Ising model on the centred rectangular lattice, with J₁, J₂, J₃, J₄, J₅ and h

The infinite centred rectangular lattice consists of the integer points (x, y) with x + y even, with metric R² = x² + 2y². Each site has a spin σ = ±1, and H = Σ J σᵢσⱼ − Σ h σᵢ, counting each pair once, with couplings labelled by symmetry class.

class | R² | example | pairs per site
1 | 3 | (0,0) to (1,1) | 2
2 | 4 | (0,0) to (2,0) | 1
3 | 8 | (0,0) to (0,2) | 1
4 | 11 | (0,0) to (3,1) | 2
5 | 12 | (0,0) to (2,2) | 2

Bound the ground-state energy per site, E₀, for (J₁, J₂, J₃, J₄, J₅, h) = (4, −2, 4, −2, −3, 9), (6, 5, 4, −2, 1, 34), (5, 1, 2, 1, 3, 39), (8, 8, 6, −7, 4, 2) and (−3, 1, 1, 1, 1, 3).

With spatial averages M = ⟨σ⟩ and C = ⟨σᵢσⱼ⟩, the energy per site is E = 2J₁C₁ + J₂C₂ + J₃C₃ + 2J₄C₄ + 2J₅C₅ − hM. An inequality that holds in every state of a small cluster can be averaged over all the cluster's symmetry images. That makes it a linear constraint on these moments in any configuration, periodic or not. Below, a, b, c, … are the values on a cluster's sites, in order, and brackets give the classes of their pairs. Each step adds a constraint that the last optimum violates, and minimizes E again. The steps were picked from a wider search, with the final certificate known.

For (4, −2, 4, −2, −3, 9), E = −9M + 8C₁ − 2C₂ + 4C₃ − 4C₄ − 6C₅. Term by term, E ≥ −33 at the moments (M, C₁, C₂, C₃, C₄, C₅) = (1, −1, 1, −1, 1, 1).
On the pair a (0,0), b (1,1) [in class 1], L₁ = ⟨(1−a)(1−b)⟩ = 1 − 2M + C₁ ≥ 0. It was −2 at the last optimum; now linear programming gives E ≥ −24 at (0, −1, 1, −1, 1, 1).
On the triangle a (1,−1), b (0,0), c (3,1) [ab in class 1; bc in 4; ac in 5], ⟨(a+b−c)²⟩ = 3 + 2C₁ − 2C₄ − 2C₅ ≥ 1, as the sum is odd, so L₂ = 1 + C₁ − C₄ − C₅ ≥ 0. It was −2; now E ≥ −17 at (1, 1, 1, −1, 1, 1).
On (0,0), (0,2) [in class 3], L₃ = ⟨(1−a)(1−b)⟩ = 1 − 2M + C₃ ≥ 0. It was −2; now E ≥ −16 at (0, −1, 1, −1, −1, 1).
On (0,0), (2,0), (0,2) [ab in 2; ac in 3; bc in 5], (a−b+c)² ≥ 1 gives L₄ = 1 − C₂ + C₃ − C₅ ≥ 0. It was −2; now E ≥ −12 at (0, −1, 1, −1, 1, −1).
On (0,0), (1,1), (0,2) [ab, bc in 1; ac in 3], (a+b+c)² ≥ 1 gives L₅ = 1 + 2C₁ + C₃ ≥ 0. It was −2; now E ≥ −11 at (1/3, −1/3, 1, −1/3, 1, −1/3).
On a (−2,0), b (0,0), c (1,1), d (0,2) [bc, cd in 1; ab in 2; bd in 3; ac in 4; ad in 5], ⟨(b+c+d−a−1)²⟩ = 5 − 4M + 4C₁ − 2C₂ + 2C₃ − 2C₄ − 2C₅ ≥ 1, so L₆ = 2 − 2M + 2C₁ − C₂ + C₃ − C₄ − C₅ ≥ 0. It was −4/3, but (1/3, −1/3, −1/3, −1/3, −1/3, 1) still reaches −11.
On a (0,0), b (1,1), c (3,1), d (0,2) [ab, bd in 1; bc in 2; ad in 3; ac, cd in 4], ⟨(a+b+c+d−1)²⟩ = 5 − 8M + 4C₁ + 2C₂ + 2C₃ + 4C₄ ≥ 1, so L₇ = 2 − 4M + 2C₁ + C₂ + C₃ + 2C₄ ≥ 0. It was −4/3; now E ≥ −21/2 at (1/2, 0, 0, 0, 0, 1).
The certificate is E + 21/2 = (1/8)L₁ + (19/8)L₂ + (5/4)L₃ + (19/8)L₆ + (3/8)L₇ + (5/4)(1 − C₅), in which no term is negative. From above, a search of periodic cells suggests σ = −1 only at (0,0), with periods (2,2), (2,−2) (4-site cell). Per cell 4 of 8, 2 of 4, 2 of 4, 4 of 8 and 0 of 8 pairs are antiparallel, which matches the optimum, so E₀ = −21/2.
Relative to the ordering energy (a uniformly random configuration’s energy minus this one’s), 21/2, the gap went 214%, 129%, 62%, 52%, 14%, 4.8%, 4.8%, 0, and dropping one constraint reopens it to 0.95% (L₁), 19% (L₂), 24% (L₃), 4.8% (L₆) or 4.8% (L₇). For general couplings the multipliers are (5h − 4J₁ − 2J₂ − 10J₃ − 4J₄)/8 on L₁, (4J₁ + 10J₂ + 2J₃ − 12J₄ − h)/8 on L₂, (2J₂ + 2J₃ + h − 4J₁ − 4J₄)/4 on L₃, (4J₁ − 6J₂ + 2J₃ + 4J₄ − h)/8 on L₆, (4J₁ + 2J₂ + 2J₃ + 4J₄ − h)/8 on L₇ and (4J₄ + h − 4J₁ − 2J₂ − 2J₃ − 8J₅)/4 on (1 − C₅). Varying h alone, the proof holds for 44/5 ≤ h ≤ 12. Above 12 the structure is beaten by σ = +1 everywhere, with moments (1, 1, 1, 1, 1, 1).

For (6, 5, 4, −2, 1, 34), E = −34M + 12C₁ + 5C₂ + 4C₃ − 4C₄ + 2C₅. With L₁ to L₇, E ≥ −29 at (1, 1, −1, 1, 1, −1).
On (0,0), (2,0) [in class 2], L₈ = ⟨(1−a)(1−b)⟩ = 1 − 2M + C₂ ≥ 0. It was −2; now E ≥ −73/3 at (1/3, −1/3, −1/3, −1/3, 1, −1).
On (0,0), (2,2) [in class 5], L₉ = ⟨(1−a)(1−b)⟩ = 1 − 2M + C₅ ≥ 0. It was −2/3; now E ≥ −23 at (1/3, −1/3, −1/3, −1/3, 1, −1/3).
On (0,0), (3,1), (0,2) [ac in 3; ab, bc in 4], (a−b+c)² ≥ 1 gives L₁₀ = 1 + C₃ − 2C₄ ≥ 0. It was −4/3; now E ≥ −61/3 at (1/3, −1/3, −1/3, −1/3, 1/3, −1/3).
On the rectangle a (0,0), b (2,0), c (0,2), d (2,2) [ab, cd in 2; ac, bd in 3; ad, bc in 5], ⟨(a+b+c+d−1)²⟩ = 5 − 8M + 4C₂ + 4C₃ + 4C₅ ≥ 1, so L₁₁ = 1 − 2M + C₂ + C₃ + C₅ ≥ 0. It was −2/3; now E ≥ −19 at (1/2, 0, 0, 0, 1/2, 0).
On a (0,0), b (2,0), c (1,1), d (0,2), e (2,2) [ac, bc, cd, ce in 1; ab, de in 2; ad, be in 3; ae, bd in 5], ⟨(a+b+c+d+e−2)²⟩ = 9 − 20M + 8C₁ + 4C₂ + 4C₃ + 4C₅ ≥ 1, so L₁₂ = 2 − 5M + 2C₁ + C₂ + C₃ + C₅ ≥ 0. It was −1/2; now E ≥ −91/5 at (3/5, 1/5, 1/5, 1/5, 3/5, 1/5).
The certificate is E + 91/5 = (44/5)L₁ + (2/5)L₃ + (17/5)L₈ + (2/5)L₉ + 2L₁₀ + (8/5)L₁₂. Take σ = −1 only where 2x + y ≡ 0 mod 5 (5-site cell). Per cell 4 of 10, 2 of 5, 2 of 5, 2 of 10 and 4 of 10 pairs are antiparallel, which matches the optimum, so E₀ = −91/5.
Relative to the ordering energy, 91/5, the gap went 59%, 34%, 26%, 12%, 4.4%, 0, and dropping one constraint reopens it to 14% (L₁), 1.3% (L₃), 37% (L₈), 4.4% (L₉), 8.8% (L₁₀) or 4.4% (L₁₂). As C₂ = 1/5 − (4/5)L₁ − (2/5)L₃ + (3/5)L₈ − (2/5)L₉ + (2/5)L₁₂, any configuration within ε of E₀ has 1/5 − ε ≤ C₂ ≤ 1/5 + (1/4)ε.

For (5, 1, 2, 1, 3, 39), E = −39M + 10C₁ + C₂ + 2C₃ + 2C₄ + 6C₅. With L₁ to L₁₂, E ≥ −22 at (1, 1, 1, 1, −1, 1).
On (0,0), (3,1) [in class 4], L₁₃ = ⟨(1−a)(1−b)⟩ = 1 − 2M + C₄ ≥ 0. It was −2; now E ≥ −96/5 at (3/5, 1/5, 1/5, 1/5, 1/5, 1/5).
On a (0,0), b (2,0), c (−1,1), d (1,1), e (0,2), f (2,2) [ac, ad, bd, ce, de, df in 1; ab, cd, ef in 2; ae, bf in 3; bc, cf in 4; af, be in 5], ⟨(a+b+c+d+e+f−3)²⟩ = 15 − 36M + 12C₁ + 6C₂ + 4C₃ + 4C₄ + 4C₅ ≥ 1, so L₁₄ = 7 − 18M + 6C₁ + 3C₂ + 2C₃ + 2C₄ + 2C₅ ≥ 0. It was −4/5; now E ≥ −19 at (2/3, 1/3, 1/3, 1/3, 1/3, 1/3).
The certificate is E + 19 = (17/2)L₁ + (3/2)L₃ + (1/4)L₈ + (11/2)L₉ + (3/2)L₁₃ + (1/4)L₁₄. Take σ = −1 only where 3x − y ≡ 0 mod 12 (6-site cell). Per cell 4 of 12, 2 of 6, 2 of 6, 4 of 12 and 4 of 12 pairs are antiparallel, which matches the optimum, so E₀ = −19.
Relative to the ordering energy, 19, the gap went 16%, 1.1%, 0, and dropping one constraint reopens it to 15% (L₁), 3.9% (L₃), 1.8% (L₈), 58% (L₉), 16% (L₁₃) or 1.1% (L₁₄). For general couplings the multipliers are (h − 2J₂ − 2J₃ − 4J₄ − 4J₅)/2 on L₁, (4J₃ + h − 4J₁ − 2J₂ − 4J₄ − 4J₅)/6 on L₃, (2J₂ + h − 4J₁ − 2J₃ − 4J₄ − 4J₅)/4 on L₈, (8J₅ + h − 4J₁ − 2J₂ − 2J₃ − 4J₄)/6 on L₉, (8J₄ + h − 4J₁ − 2J₂ − 2J₃ − 4J₅)/6 on L₁₃ and (4J₁ + 2J₂ + 2J₃ + 4J₄ + 4J₅ − h)/12 on L₁₄. Varying J₄ alone, the proof holds for 1/4 ≤ J₄ ≤ 5/4. Below 1/4 the structure is beaten by σ = +1 everywhere, with moments (1, 1, 1, 1, 1, 1). Above 5/4 it is beaten by σ = −1 only where y ≡ 0 mod 3 (3-site cell), with moments (1/3, −1/3, 1, −1/3, −1/3, −1/3).

For (8, 8, 6, −7, 4, 2), E = −2M + 16C₁ + 8C₂ + 6C₃ − 14C₄ + 8C₅. With L₁ to L₁₄, E ≥ −198/5 at (−1/5, −1, −1, 1, 1, −1).
On (0,0), (2,0), (1,1) [ac, bc in 1; ab in 2], (a+b+c)² ≥ 1 gives L₁₅ = 1 + 2C₁ + C₂ ≥ 0. It was −2; now E ≥ −24 at (0, −1, 1, 1, 1, −1).
On (0,0), (1,1), (2,2) [ab, bc in 1; ac in 5], (a+b+c)² ≥ 1 gives L₁₆ = 1 + 2C₁ + C₅ ≥ 0. It was −2, but (0, 0, −1, 1, 1, −1) still reaches −24.
On (−2,0), (0,0), (1,1) [bc in 1; ab in 2; ac in 4], (a+b−c)² ≥ 1 gives L₁₇ = 1 − C₁ + C₂ − C₄ ≥ 0. It was −1; now E ≥ −20 at (3/17, −4/17, −9/17, 7/17, 12/17, −9/17).
On a (0,0), b (2,0), c (−1,1), d (3,1), e (0,2), f (2,2), add these lines, whose means follow the arrows:
  4(c + d) − 4(a + b + e + f) → −8M
  −3(ac + bd + ce + df) → −12C₁
  4(ab + ef) → 8C₂
  4(ae + bf) → 8C₃
  −5(ad + bc + cf + de) → −20C₄
  4(af + be) → 8C₅
Over 2⁶ states the least sum is −16, so L₁₈ = 4 − 2M − 3C₁ + 2C₂ + 2C₃ − 5C₄ + 2C₅ ≥ 0. It was −8/17, but (−1, 0, −1, −1, 0, −1) still reaches −20.
On the sites of L₄, (a+b+c)² ≥ 1 gives L₁₉ = 1 + C₂ + C₃ + C₅ ≥ 0. It was −2; now E ≥ −98/5 at (−1/5, −1/5, −3/5, 1/5, 3/5, −3/5).
On a (0,0), b (2,0), c (−1,1), d (0,2), e (2,2) [ac, cd in 1; ab, de in 2; ad, be in 3; bc, ce in 4; ae, bd in 5], ⟨(a+b−c+d+e)²⟩ = 5 − 4C₁ + 4C₂ + 4C₃ − 4C₄ + 4C₅ ≥ 1, so L₂₀ = 1 − C₁ + C₂ + C₃ − C₄ + C₅ ≥ 0. It was −2/5; now E ≥ −39/2 at (0, −1/4, −1/2, 1/2, 3/4, −1/2).
The certificate is E + 39/2 = (15/4)L₁₀ + (9/2)L₁₅ + (23/4)L₁₆ + (5/4)L₁₇ + L₁₈ + (1/4)L₂₀. Take σ = −1 only where x + 3y ≡ 0, 2, 6, 12 mod 16 (8-site cell). Per cell 10 of 16, 6 of 8, 2 of 8, 2 of 16 and 12 of 16 pairs are antiparallel, which matches the optimum, so E₀ = −39/2.
Relative to the ordering energy, 39/2, the gap went 103%, 23%, 23%, 2.6%, 2.6%, 0.51%, 0, and dropping one constraint reopens it to 13% (L₁₀), 18% (L₁₅), 23% (L₁₆), 2.6% (L₁₇), 2.1% (L₁₈) or 0.51% (L₂₀). The simpler choice of σ = −1 only where x ≡ 0 mod 3 (3-site cell) has moments (1/3, −1/3, −1/3, 1, 1, −1/3), so the certificate's nonzero term is L₂₀ = 2/3, and it lies (1/4)·(2/3) = 1/6 above the lower bound.

For (−3, 1, 1, 1, 1, 3), E = −3M − 6C₁ + C₂ + C₃ + 2C₄ + 2C₅. With L₁ to L₂₀, E ≥ −10 at (0, 1, −1, 1, −1, −1).
On the sites of L₁₆, (a−b+c)² ≥ 1 gives L₂₁ = 1 − 2C₁ + C₅ ≥ 0. It was −2; now E ≥ −8 at (0, 1, −1, −1, −1, 1).
On the sites of L₅, (a−b+c)² ≥ 1 gives L₂₂ = 1 − 2C₁ + C₃ ≥ 0. It was −2; now E ≥ −6 at (0, 1, −1, 1, −1, 1).
On the sites of L₁₅, (a+b−c)² ≥ 1 gives L₂₃ = 1 − 2C₁ + C₂ ≥ 0. It was −2; now E ≥ −16/3 at (0, 1/3, −1/3, −1/3, −1, −1/3).
On the sites of L₁₀, (a+b+c)² ≥ 1 gives L₂₄ = 1 + C₃ + 2C₄ ≥ 0. It was −4/3; now E ≥ −34/7 at (2/7, 3/7, −1/7, −1/7, −3/7, −1/7).
On a (0,0), b (2,0), c (−1,1), d (1,1), e (3,1), f (0,2), g (2,2), add:
  −2(a + b + c + e + f + g) → −12M
  ac + be + cf + eg − (ad + bd + df + dg) → 0, in class 1
  2(ab + fg) → 4C₂
  2(af + bg) → 4C₃
  2(ae + bc + cg + ef) → 8C₄
  2(ag + bf) → 4C₅
Over 2⁷ states the least sum is −8, so L₂₅ = 2 − 3M + C₂ + C₃ + 2C₄ + C₅ ≥ 0. It was −1/7; now E ≥ −53/11 at (3/11, 5/11, −1/11, −1/11, −5/11, −1/11).
On a (0,0), b (2,0), c (−3,1), d (−1,1), e (1,1), f (3,1), g (5,1), k (0,2), l (2,2), add:
  −(a + b + c + g + k + l) → −6M
  −(ad + bf + dk + fl) − 2(ae + be + ek + el) → −12C₁
  ab + de + ef + kl − (cd + fg) → 2C₂
  ak + bl → 2C₃
  ac + bg + ck + gl → 4C₄
  al + bk → 2C₅
Over 2⁹ states the least sum is −8, so L₂₆ = 4 − 3M − 6C₁ + C₂ + C₃ + 2C₄ + C₅ ≥ 0. It was −8/11; now E ≥ −13/3 at (1/3, 1/3, −1/3, 1/3, −1/3, −1/3).
The certificate is E + 13/3 = L₂₁ + (1/3)L₂₅ + (2/3)L₂₆. Take σ = −1 only where 3x − y ≡ 0, 2, 4, 6 mod 9 (9-site cell). Per cell 6 of 18, 6 of 9, 2 of 9, 16 of 18 and 12 of 18 pairs are antiparallel, and the moments are (1/9, 1/3, −1/3, 5/9, −7/9, −1/3), so E₀ = −13/3.
Relative to the ordering energy, 13/3, the gap went 131%, 85%, 38%, 23%, 12%, 11%, 0, and dropping one constraint reopens it to 15% (L₂₁), 3.8% (L₂₅) or 11% (L₂₆). The simpler choice of σ = −1 only where x ≡ 0, 1, 2 mod 6 (6-site cell) has moments (0, 1/3, −1/3, 1, −1, −1/3), so the certificate's nonzero terms are L₂₅ = 1/3 and L₂₆ = 1/3, and it lies (1/3)·(1/3) + (2/3)·(1/3) = 1/3 above the lower bound.

The searches whose results were kept took 0.9 s.